From DQG towards DQG+T1+T2, one inequality at a time: BeBH₂ with B–H at 1.5 Å, (5e, 8o)

The model geometry is planar C2v, with these bond lengths in Å: Be–B 1.79; each B–H 1.21. Angle: H1–B–H2 127°. From there B–H1 and B–H2 are set to 1.5 Å, the pieces moving rigidly. H is the Coulomb Hamiltonian of 5 electrons in the 8 natural orbitals of a ²A₁ CASSCF/cc-pVDZ solution, with 3 inner orbitals (3 a₁) kept full. This finite model is defined by its integrals in double precision, and its lower bounds say nothing about the continuum.

Orbitals (C2v labels; main atomic weights; outer means beyond the valence shells):
1 (b₂): σ(B–H); H 1s 52%, B 2p 47%
2 (a₁): σ(B–H); H 1s 49%, B 2p 28%
3 (a₁): on Be; Be 2s 61%, Be 2p 30%
4 (a₁): σ*(B–H); H 1s 50%, B 2s 26%
5 (b₂): σ*(B–H); B 2p 51%, H 1s 48%
6 (b₁): B 2pπ
7 (b₂): outer
8 (b₁): outer H p

The determinant Φ with occupations |22100000⟩ and unpaired spins up lies at −40.3238 hartree. E is H's lowest doublet eigenvalue, in millihartree (mEh) from there, and −E will be called the correlation energy. Starting from the DQG lower bound, how much does each short violated inequality of type T1 or T2 buy?

Energy bounds are rounded outwards (lower ones down, upper ones up). The gaps and percentages that follow come from the printed numbers.

⟨H⟩ is linear in the one- and two-electron density matrices (the moments), so its minimum under conditions that every state obeys is a lower bound, here certified in interval arithmetic. The minimizing moments are called the optimum. With annihilators a, occupations n = a†a and their total N, ⟨B†B⟩ ≥ 0 for any linear combination B of monomials aa (D), a†a† (Q) or a†a (G). For aaa (T1) or a†aa (T2), the three-electron terms cancel in ⟨B†B + BB†⟩ ≥ 0. With S_z = S = 1/2, the sum rules are ⟨X(N↑ − 3)⟩ = ⟨X(N↓ − 2)⟩ = ⟨XS₊⟩ = 0 for X = 1 or a†a.

Full CI (258 ²A₁ functions) gives a state Ψ with the leading weights |22100000⟩ 0.956, |11111000⟩ 0.016, |20120000⟩ 0.0085, |02102000⟩ 0.0055, |02120000⟩ 0.0054, |20100200⟩ 0.0028 and occupations 1.957, 1.955, 1.000, 0.046, 0.031, 0.006, 0.005, 0.000. Ψ proves E ≤ −51.3852 and is numerically exact, so a lower bound's gap to that is its own slack. DQG gives E ≥ −54.88, a gap of 6.8% of the correlation energy, and DQG+T1+T2 gives E ≥ −51.4273 (0.082%, in 10 s). Each step below finds a few monomials that expose a violation in the last optimum, imposes the condition on all their combinations (a small block of its matrix), and minimizes again. Progress is given as a share of the way from DQG to DQG+T1+T2. Moments are uncertified, and those of the DQG optimum include the occupations 1.954, 1.950, 0.999, 0.048, 0.033, 0.009, 0.006, 0.001.

Step 1. The optimum violates T2 on orbitals 1, 2 [σ(B–H)] and 5 [σ*(B–H)]. Take B₁ = a†₁↓a₅↑a₂↑ and B₂ = a†₂↓a₅↑a₁↑ (braces are anticommutators).
rounded mean of | Ψ | DQG
{B₁†, B₁} = (1−n₁↓)n₂↑n₅↑ + n₁↓(1−n₂↑)(1−n₅↑) = n₁↓ − n₁↓n₂↑ − n₁↓n₅↑ + n₂↑n₅↑ | 0.0180 | 0.0177
{B₂†, B₂} = n₁↑(1−n₂↓)n₅↑ + (1−n₁↑)n₂↓(1−n₅↑) | 0.0086 | 0.0040
{B₁†, B₂} = −[n₅↑ + (1−n₅↑)]a†₂↑a†₂↓a₁↓a₁↑ = −a†₂↑a†₂↓a₁↓a₁↑ | −0.0107 | −0.0105
In the last column the cross term's size exceeds the Cauchy–Schwarz limit √(0.0177×0.0040) = 0.0084. For B = B₁ + 2B₂, ⟨B†B + BB†⟩ = 0.0177 + 4×0.0040 − 4×0.0105 = −0.0083, against 0.0096 in Ψ. Then E ≥ −54.84, up by 0.04, and 1.2% of the way.

Step 2. The optimum violates T1 on orbitals 1, 2 [σ(B–H)], 4 [σ*(B–H)] and 6 [B 2pπ]. Take B₁ = a₆↓a₆↑a₄↓, B₂ = a₄↓a₁↓a₁↑ and B₃ = a₄↓a₂↓a₂↑.
rounded mean of | Ψ | after step 1
{B₁†, B₁} = n₄↓n₆↑n₆↓ + (1−n₄↓)(1−n₆↑)(1−n₆↓) = 1 − n₄↓ − n₆↑ − n₆↓ + n₄↓n₆↑ + n₄↓n₆↓ + n₆↑n₆↓ | 0.9738 | 0.9745
{B₂†, B₂} = n₁↑n₁↓n₄↓ + (1−n₁↑)(1−n₁↓)(1−n₄↓) | 0.0156 | 0.0170
{B₃†, B₃} = n₂↑n₂↓n₄↓ + (1−n₂↑)(1−n₂↓)(1−n₄↓) | 0.0103 | 0.0074
{B₁†, B₂} = [n₄↓ + (1−n₄↓)]a†₆↑a†₆↓a₁↓a₁↑ = a†₆↑a†₆↓a₁↓a₁↑ | −0.0080 | −0.0083
{B₁†, B₃} = [n₄↓ + (1−n₄↓)]a†₆↑a†₆↓a₂↓a₂↑ = a†₆↑a†₆↓a₂↓a₂↑ | −0.0526 | −0.0665
{B₂†, B₃} = [n₄↓ + (1−n₄↓)]a†₁↑a†₁↓a₂↓a₂↑ = a†₁↑a†₁↓a₂↓a₂↑ | 0.0107 | 0.0104
For B = B₁ − 6B₂ + 11B₃, the last column gives ⟨B†B + BB†⟩ = 0.9745 + 36×0.0170 + 121×0.0074 + 12×0.0083 − 22×0.0665 − 132×0.0104 = −0.2543, against 0.3081 in Ψ. Then E ≥ −54.79, up by 0.05, and 2.6% of the way.

Step 3. The optimum violates T1 on orbitals 1, 2 [σ(B–H)], 4 [σ*(B–H)] and 6 [B 2pπ]. Take B₁ = a₆↓a₆↑a₄↑, B₂ = a₄↑a₁↓a₁↑ and B₃ = a₄↑a₂↓a₂↑.
rounded mean of | Ψ | after step 2
{B₁†, B₁} = n₄↑n₆↑n₆↓ + (1−n₄↑)(1−n₆↑)(1−n₆↓) = 1 − n₄↑ − n₆↑ − n₆↓ + n₄↑n₆↑ + n₄↑n₆↓ + n₆↑n₆↓ | 0.9737 | 0.9739
{B₂†, B₂} = n₁↑n₁↓n₄↑ + (1−n₁↑)(1−n₁↓)(1−n₄↑) | 0.0154 | 0.0173
{B₃†, B₃} = n₂↑n₂↓n₄↑ + (1−n₂↑)(1−n₂↓)(1−n₄↑) | 0.0104 | 0.0078
{B₁†, B₂} = [n₄↑ + (1−n₄↑)]a†₆↑a†₆↓a₁↓a₁↑ = a†₆↑a†₆↓a₁↓a₁↑ | −0.0080 | −0.0095
{B₁†, B₃} = [n₄↑ + (1−n₄↑)]a†₆↑a†₆↓a₂↓a₂↑ = a†₆↑a†₆↓a₂↓a₂↑ | −0.0526 | −0.0661
{B₂†, B₃} = [n₄↑ + (1−n₄↑)]a†₁↑a†₁↓a₂↓a₂↑ = a†₁↑a†₁↓a₂↓a₂↑ | 0.0107 | 0.0102
For B = B₁ − 6B₂ + 11B₃, the last column gives ⟨B†B + BB†⟩ = 0.9739 + 36×0.0173 + 121×0.0078 + 12×0.0095 − 22×0.0661 − 132×0.0102 = −0.1461, against 0.3129 in Ψ. Then E ≥ −54.76, up by 0.03, and 3.5% of the way.

Step 4. The optimum violates T2 on orbitals 1, 2 [σ(B–H)] and 4, 5 [σ*(B–H)]. Take B₁ = a†₁↓a₅↑a₂↑, B₂ = a†₁↓a₄↑a₁↑ and B₃ = a†₂↓a₄↑a₂↑.
rounded mean of | Ψ | after step 3
{B₁†, B₁} = (1−n₁↓)n₂↑n₅↑ + n₁↓(1−n₂↑)(1−n₅↑) = n₁↓ − n₁↓n₂↑ − n₁↓n₅↑ + n₂↑n₅↑ | 0.0180 | 0.0175
{B₂†, B₂} = n₁↑(1−n₁↓)n₄↑ + (1−n₁↑)n₁↓(1−n₄↑) | 0.0092 | 0.0065
{B₃†, B₃} = n₂↑(1−n₂↓)n₄↑ + (1−n₂↑)n₂↓(1−n₄↑) | 0.0076 | 0.0055
{B₁†, B₂} = [(1−n₁↓) + n₁↓]a†₂↑a†₅↑a₄↑a₁↑ = a†₂↑a†₅↑a₄↑a₁↑ | −0.0109 | −0.0110
{B₁†, B₃} = −[n₂↑ + (1−n₂↑)]a†₂↓a†₅↑a₄↑a₁↓ = −a†₂↓a†₅↑a₄↑a₁↓ | 0.0102 | 0.0102
{B₂†, B₃} = [n₄↑ + (1−n₄↑)]a†₁↑a†₂↓a₂↑a₁↓ = a†₁↑a†₂↓a₂↑a₁↓ | −0.0078 | −0.0044
For B = B₁ + B₂ − B₃, the last column gives ⟨B†B + BB†⟩ = 0.0175 + 0.0065 + 0.0055 − 2×0.0110 − 2×0.0102 + 2×0.0044 = −0.0041, against 0.0082 in Ψ. Then E ≥ −54.70, up by 0.06, and 5.2% of the way.

Step 5. The optimum violates T2 on orbitals 1 [σ(B–H)] and 6 [B 2pπ]. For B = a†₆↑a₆↓a₁↓, {B†, B} = n₁↓(1−n₆↑)n₆↓ + (1−n₁↓)n₆↑(1−n₆↓) = n₆↑ − n₁↓n₆↑ + n₁↓n₆↓ − n₆↑n₆↓ has the mean 0.0001 in Ψ, but −0.0009 in that optimum. Then E ≥ −54.68, up by 0.02, and 5.8% of the way.

Step 6. The optimum violates T2 on orbitals 4 [σ*(B–H)] and 6 [B 2pπ]. For B = a†₆↓a₆↑a₄↓, {B†, B} = n₄↓n₆↑(1−n₆↓) + (1−n₄↓)(1−n₆↑)n₆↓ = n₆↓ + n₄↓n₆↑ − n₄↓n₆↓ − n₆↑n₆↓ has the mean 0.0001 in Ψ, but −0.0006 in that optimum. Then E ≥ −54.67, up by 0.01, and 6.1% of the way.

Step 7. The optimum violates T1 on orbitals 1, 2 [σ(B–H)], 3 [on Be] and 4, 5 [σ*(B–H)]. Take B₁ = a₄↑a₃↑a₂↑ and B₂ = a₅↑a₃↑a₁↑.
rounded mean of | Ψ | after step 6
{B₁†, B₁} = n₂↑n₃↑n₄↑ + (1−n₂↑)(1−n₃↑)(1−n₄↑) = 1 − n₂↑ − n₃↑ − n₄↑ + n₂↑n₃↑ + n₂↑n₄↑ + n₃↑n₄↑ | 0.0091 | 0.0069
{B₂†, B₂} = n₁↑n₃↑n₅↑ + (1−n₁↑)(1−n₃↑)(1−n₅↑) | 0.0051 | 0.0033
{B₁†, B₂} = [n₃↑ + (1−n₃↑)]a†₂↑a†₄↑a₅↑a₁↑ = a†₂↑a†₄↑a₅↑a₁↑ | −0.0067 | −0.0055
In the last column the cross term's size exceeds the Cauchy–Schwarz limit √(0.0069×0.0033) = 0.0048. For B = 2B₁ + 3B₂, ⟨B†B + BB†⟩ = 4×0.0069 + 9×0.0033 − 12×0.0055 = −0.0087, against 0.0019 in Ψ. Then E ≥ −54.64, up by 0.03, and 7.0% of the way.

Step 8. The optimum violates T2 on orbitals 1 [σ(B–H)] and 4, 5 [σ*(B–H)]. Take B₁ = a†₁↓a₅↑a₄↑ and B₂ = a†₄↓a₅↑a₁↑.
rounded mean of | Ψ | after step 7
{B₁†, B₁} = (1−n₁↓)n₄↑n₅↑ + n₁↓(1−n₄↑)(1−n₅↑) = n₁↓ − n₁↓n₄↑ − n₁↓n₅↑ + n₄↑n₅↑ | 0.9601 | 0.9595
{B₂†, B₂} = n₁↑(1−n₄↓)n₅↑ + (1−n₁↑)n₄↓(1−n₅↑) | 0.0071 | 0.0040
{B₁†, B₂} = −[n₅↑ + (1−n₅↑)]a†₄↑a†₄↓a₁↓a₁↑ = −a†₄↑a†₄↓a₁↓a₁↑ | 0.0726 | 0.0674
In the last column the cross term's size exceeds the Cauchy–Schwarz limit √(0.9595×0.0040) = 0.0620. For B = B₁ − 12B₂, ⟨B†B + BB†⟩ = 0.9595 + 144×0.0040 − 24×0.0674 = −0.0821, against 0.2401 in Ψ. Then E ≥ −54.63, up by 0.01, and 7.2% of the way.

Some later steps, taken in the same way:
step | type | the block's lowest eigenvalue | E ≥ | of the way | gap over −E
10 | T1 | −0.0020 | −54.47 | 12% | 6.0%
15 | T2 | −0.00086 | −54.32 | 16% | 5.7%
20 | T2 | −0.00020 | −54.29 | 17% | 5.7%
30 | T2 | −0.00022 | −54.24 | 19% | 5.6%
40 | T2 | −0.00023 | −54.19 | 20% | 5.5%

At step 10, withdrawing the block of step 1, 2, 3, 4, 5, 6, 7 or 8 would cost under 0.01, 0.05, 0.03, 0.02, under 0.01, 0.01, 0.06 or 0.02 mEh. After step 40, the whole matrices still have an eigenvalue of −0.0021 in T1 and −0.0042 in T2.